The saturation field of the Kondo lattice model on the simple cubic lattice

Spin-½ electrons move on an infinite three-dimensional lattice. Each site i also has a localized spin ½, labelled i′. The bond vectors, in the lattice basis, are (1,0,0), (0,1,0), (0,0,1). Each site has six bonds.

  H = −Σ_bonds t T_ij + Σ_sites J_K S_i·S_i′,

with T_ij = Σ_σ (c†_iσ c_jσ + h.c.), n_i = n_i↑ + n_i↓ and S_i the spin at i. Here t = 1 and J_K = −4. There is n = 1 electron per site. A field adds −ω times the total Sᶻ. What is the least ω = ω_c at which the state with all spins up is a ground state?

Bounds are rounded outwards (lower ones down, upper ones up), and Lanczos's values of Δ up. Percentages come from the printed bounds.

A lower bound on ω_c. The polarized state cannot hop, and is an eigenstate of H with energy −1 per site. If one flipped spin changes H by Δ, a dilute gas of them wins for ω < −Δ. Apply 4 S⁻_i + S⁻_i′, summed over the cells R with phase exp(ik·R) at k = (π, π, π). Lanczos's recursion from this state has the diagonal elements 18/17, 30406/10523, ≈1.1452, ≈2.8215, ≈1.2183 and squared couplings 7428/289, ≈33.096, ≈39.701, ≈32.864. Numbers marked ≈ are rounded from exact fractions, which the later steps use. Two vectors give Δ ≤ −3.1775, and further ones −5.7212, −7.3569 and −8.1640.
A larger basis has every configuration, up to translation, that H reaches in a few steps from a flip within one site. With 130 of them, the lowest Δ is about 0.000 at k = (0, 0, 0), −1.096 at (0, 0, π/2), −2.057 at (0, 0, π), −4.239 at (0, π, π/2), −5.284 at (0, π, π), −6.890 at (2π/3, 2π/3, 2π/3) and −8.259 at (π, π, π). At k = (π, π, π) the proved bounds are:
steps | configurations | ω_c is at least
1 | 8 | 3.2915
2 | 26 | 5.8526
3 | 64 | 7.4031
4 | 130 | 8.2588
6 | 378 | 9.0761
8 | 834 | 9.4321
The flip can also fall apart. A hole at k = (π, π, π) changes H by at most −5.0000, and a distant down electron at k = (0, 0, 0) by at most −5.0000, so ω_c ≥ 10, which is better.

An upper bound. Spread the terms of one cell of H − ωSᶻ over equivalent places in a cluster operator h. The whole is then a positive sum of symmetric copies of h, so if all spins up is lowest in each, it is an exact ground state. The table has the least ω for which this was proved, with each type of term's total shared equally and with the shares optimized. Sites are named by position, so 100 is the site at (1,0,0).
row | sites | bonds | equal weights | optimized | excess over 10 | seconds
(a) | 000 001 | 1 | 10.166 | 10.166 | 1.7% | <0.1
(b) | 000 001 010 | 2 | 10.846 | 10.112 | 1.1% | 0.1
(c) | 000 001 010 011 | 4 | 10.085 | 10.085 | 0.85% | 0.4
(d) | 000 001 010 100 | 3 | 11.953 | 10.085 | 0.85% | 0.6

Row (a), with sites numbered from 1 as listed, has bonds 12. At ω = 10.17, take
  h = −3 T_12 − 4(S_1·S_1′ + S_2·S_2′)/2 − 10.17(Sᶻ_1 + Sᶻ_2)/2 − 10.17(Sᶻ_1′ + Sᶻ_2′)/2.
All spins up has −11.17. With Sᶻ lower by ½, 1, 3/2, … the lowest levels exceed that by about 0.04, 0.002, 5.13, 4.98, 10.21, 10.17, 15.30, 20.34. So ω_c ≤ 10.17. The table's 10.166 has a separate certificate, not shown, with less rounded coefficients.

Row (b) has bonds 12 13. At ω = 10.12, take
  h = −3(T_12 + T_13)/2 − 2.148 S_1·S_1′ − 1.852(S_2·S_2′ + S_3·S_3′)/2 − 5.011 Sᶻ_1 − 5.109(Sᶻ_2 + Sᶻ_3)/2 − 5.405 Sᶻ_1′ − 4.715(Sᶻ_2′ + Sᶻ_3′)/2.
All spins up has −11.12. The levels exceed that by about 0.02, 0.003, 1.46, 2.35, 3.74, 4.72, 6.06, 7.12, 11.40, 12.74, 16.56, 20.24. So ω_c ≤ 10.12. The table's 10.112 has a separate certificate.

Row (c) has bonds 12 13 24 34. At ω = 10.09, take
  h = −3(T_12 + T_13 + T_24 + T_34)/4 − 4(S_1·S_1′ + S_2·S_2′ + S_3·S_3′ + S_4·S_4′)/4 − 10.09(Sᶻ_1 + Sᶻ_2 + Sᶻ_3 + Sᶻ_4)/4 − 10.09(Sᶻ_1′ + Sᶻ_2′ + Sᶻ_3′ + Sᶻ_4′)/4.
All spins up has −11.09. The levels exceed that by about 0.01, 0.001, 1.47, 2.50, 3.95, 5.01, 6.48, 7.53, 9.00, 10.05, 11.52, 12.59, 14.08, 15.14, 17.67, 20.18. So ω_c ≤ 10.09. The table's 10.085 has a separate certificate.

Result: 10 ≤ ω_c ≤ 10.085. So no larger complex can lie more than 0.085 per flip below the best of the trial states. The upper bound comes from the separate certificate for row (c).